Moment hierarchy for the spin-1/2 anisotropic XY model on the stacked square-octagon lattice, J = (1, 1, 1), η = 0.25

Spins 1/2 with Pauli matrices X, Y, Z sit on the infinite stacked square-octagon lattice (identical layers directly above each other). Its 3D cell has four sites (A1 to A4), and A4(0,−1,0) is A4 shifted by (0,−1,0) cells. Each cell's ten bonds form three symmetry classes:
class 1, J₁ = 1: A1–A2, A1–A3, A2–A4, A3–A4 (in a layer, making squares)
class 2, J₂ = 1: A1–A4(0,−1,0), A2–A3(1,0,0) (in a layer, making dimers)
class 3, J₃ = 1: A1–A1(0,0,1), A2–A2(0,0,1), A3–A3(0,0,1), A4–A4(0,0,1) (between layers, making chains)
H = Σ J (XᵢXⱼ + η YᵢYⱼ) counts each bond once, with η = 0.25. Bound the ground-state energy per site, e.

Bounds and proved ranges are rounded outwards (lower ends down, upper ends up). Gaps and percentages come from the printed numbers.

Let x₁, x₂, x₃ be the means of ⟨XX⟩ over each class and y₁, y₂, y₃ those of ⟨YY⟩ over each class. Then e = x₁ + 0.5 x₂ + x₃ + 0.25 y₁ + 0.125 y₂ + 0.25 y₃. Squares give a first bound. Products are symmetrized, so that anticommuting strings cancel, and a string outside H is bounded by ±1.
Call A1 site 0 and A2, A3, A4(0,−1,0), A1(0,0,1), A1(0,0,−1) sites 1 to 5, with T₁ = X₀X₁+X₀X₂, T₂ = X₀X₃, T₃ = X₀X₄+X₀X₅, T₄ = Y₀Y₁+Y₀Y₂, T₅ = Y₀Y₃ and T₆ = Y₀Y₄+Y₀Y₅. For V = 4.95 + 0.95 T₁ + T₂ + 0.95 T₃ + 0.24 T₄ + 0.24 T₅ + 0.24 T₆,
  0 ≤ V² = 24.5025 + 9.405 T₁ + 9.9 T₂ + 9.405 T₃ + 2.376 T₄ + 2.376 T₅ + 2.376 T₆ + 0.9025 T₁² + 1.9 T₁T₂ + 1.805 T₁T₃ + 0.456 T₁T₄ + 0.456 T₁T₅ + 0.456 T₁T₆ + T₂² + 1.9 T₂T₃ + 0.48 T₂T₄ + 0.48 T₂T₅ + 0.48 T₂T₆ + 0.9025 T₃² + 0.456 T₃T₄ + 0.456 T₃T₅ + 0.456 T₃T₆ + 0.0576 T₄² + 0.1152 T₄T₅ + 0.1152 T₄T₆ + 0.0576 T₅² + 0.1152 T₅T₆ + 0.0576 T₆².
On average T₁ = 2x₁, T₂ = x₂, T₃ = 2x₃, T₄ = 2y₁, T₅ = y₂, T₆ = 2y₃, T₁² ≤ 4, T₁T₂ ≤ 2, T₁T₃ ≤ 4, T₁T₄ ≤ 2, T₁T₅ = 0, T₁T₆ = 0, T₂² = 1, T₂T₃ ≤ 2, T₂T₄ = 0, T₂T₅ ≤ 1, T₂T₆ = 0, T₃² ≤ 4, T₃T₄ = 0, T₃T₅ = 0, T₃T₆ ≤ 2, T₄² ≤ 4, T₄T₅ ≤ 2, T₄T₆ ≤ 4, T₅² = 1, T₅T₆ ≤ 2 and T₆² ≤ 4, so 18.81 x₁ + 9.9 x₂ + 18.81 x₃ + 4.752 y₁ + 2.376 y₂ + 4.752 y₃ ≥ −51.2865.
Multiplying by 5/99 gives e ≥ −2.59023 + R, with the remainder R = 0.05 x₁ + 0.05 x₃ + 0.01 y₁ + 0.005 y₂ + 0.01 y₃. Since x₁ ≥ −1, x₃ ≥ −1, y₁ ≥ −1, y₂ ≥ −1 and y₃ ≥ −1, R ≥ −0.125. So e ≥ −2.7153.

Any state bounds e from above. These repeat a unit along the given cell vectors, perhaps with commuting or disjoint gates on top, so that interval arithmetic can evaluate them on the infinite lattice.
optimized unit | repeated by | e ≤
eight unentangled spins | (1,0,1) (0,1,1) (0,0,2) | −2.5 + 10⁻⁶
eight spins with 20 commuting gates exp(−iθSᶻSᶻ), one a bond, in local axes | (1,0,1) (0,1,1) (0,0,2) | −2.5097
one 16-site cluster | (1,0,1) (1,0,−3) (0,1,1) | −2.5068
one 16-site cluster joined by four 4-site gates | (1,0,1) (1,0,−3) (0,1,1) | −2.5093

The matrix ⟨P†Q⟩ over any list of operators is positive semidefinite in every state. A ground state averaged over symmetries keeps its energy, so entries can be equated under translations and 16 point operations, and many vanish or coincide by spin symmetries and time reversal. Optimizing over the remaining entries, or moments, is a semidefinite program, whose dual certificate is verified in interval arithmetic. The list is centred on A1, with 1 included, and reach is the sum of an operator's sites' distances from the centre, in bonds. For example, with A1, A2, A4(0,−1,0), A1(0,0,1) as sites 0 to 3, the matrix's real part includes
P \ Q | X₀ | X₁ | X₂ | iZ₀Y₂ | iZ₀Y₃
X₀ | 1 | x₁ | x₂ | y₂ | y₃
X₁ | x₁ | 1 | ⟨X₁X₂⟩ | 0 | 0
X₂ | x₂ | ⟨X₁X₂⟩ | 1 | −⟨Z₀Z₂⟩ | 0
iZ₀Y₂ | y₂ | 0 | −⟨Z₀Z₂⟩ | 1 | ⟨Y₂Y₃⟩
iZ₀Y₃ | y₃ | 0 | 0 | ⟨Y₂Y₃⟩ | 1

rung | operators added (how many) | moments | e ≥ | relative gap to −2.5097 | seconds
1 | X, Y, Z to reach 1 (18); H's own bond strings to reach 1 (10) | 24 | −2.5770 | 2.7% | <0.1
2 | X, Y, Z to reach 2 (57) | 90 | −2.5770 | 2.7% | <0.1
3 | other Pauli strings on bonds to reach 1 (35) | 90 | −2.5126 | 0.12% | <0.1
4 | products of spins two steps apart to reach 2 (207) | 867 | −2.5113 | 0.064% | 0.5
5 | three-spin products to reach 2 (270) | 867 | −2.5101 | 0.016% | 0.6
6 | H's own bond strings to reach 5 (140); other Pauli strings on bonds to reach 3 (175); three-spin products to reach 3 (810) | 4425 | −2.5099 | 0.0080% | 35
Three-spin products live on connected triples.

Starting from rung 5's −2.5101, each group of operators is either dropped or extended by one shell, and the extensions' gains were used to choose rung 6:
operators | e ≥ if dropped | next reach (how many) | moments | e ≥ if extended
X, Y, Z | −2.5101 | 3 (135) | 2655 | −2.5101
H's own bond strings | −2.5101 | 3 (50) | 1436 | −2.5100
other Pauli strings on bonds | −2.5103 | 3 (175) | 2288 | −2.5100
products of spins two steps apart | −2.5114 | not run | – | –
three-spin products | −2.5113 | 3 (810) | 2907 | −2.5099

Rung 6 raises the −2.7153 worked out above to −2.5099, with a separate certificate that isn't printed. So −2.5099 ≤ e ≤ −2.5097. Diagonalizing 16 sites with periods (1,0,1) (1,0,−3) (0,1,1) gives an uncertified −2.5099. Minimizing and maximizing a mean under rung 5 and e ≤ −2.5097 bounds it too.
symmetry-averaged mean | rung 6, uncertified | best trial state | proved range
x₁ | −0.996 | −0.996 | −0.998 to −0.994
x₂ | −0.996 | −0.996 | −0.998 to −0.993
x₃ | −0.996 | −0.996 | not run
y₁ | −0.032 | −0.031 | not run
y₂ | −0.032 | −0.031 | not run
y₃ | −0.032 | −0.031 | −0.043 to −0.023
XX on A1–A4 (2 steps) | 0.995 | not run | 0.992 to 0.997
XX on A1–A2(0,0,1) (2 steps) | 0.995 | not run | 0.992 to 0.997
XX on A1–A4(0,0,1) (3 steps) | −0.995 | not run | ≤ −0.989
XX on A1–A2(−1,0,1) (3 steps) | −0.995 | not run | not run
XX on A1–A4(0,0,2) (4 steps) | 0.995 | not run | not run

At other values of η, rung 5 and a state with commuting gates, its repeating unit and angles chosen afresh for each row, give these bounds, beside some of the rung's uncertified means:
η | e ≥ | e ≤ | relative gap | y₁ | y₂ | y₃ | XX on A1–A4
−0.35 | −2.5200 | −2.5190 | 0.040% | 0.05 | 0.05 | 0.05 | 0.99
−0.15 | −2.5036 | −2.5035 | 0.0040% | 0.02 | 0.02 | 0.02 | 1.00
0.05 | −2.5004 | −2.5003 | 0.0040% | −0.01 | −0.01 | −0.01 | 1.00
0.45 | −2.5338 | −2.5313 | 0.099% | −0.06 | −0.06 | −0.06 | 0.98
0.65 | −2.5751 | −2.5649 | 0.40% | −0.11 | −0.10 | −0.11 | 0.95
1.05 | −2.8488 | −2.7688 | 2.9% | −0.75 | −0.74 | −0.75 | 0.28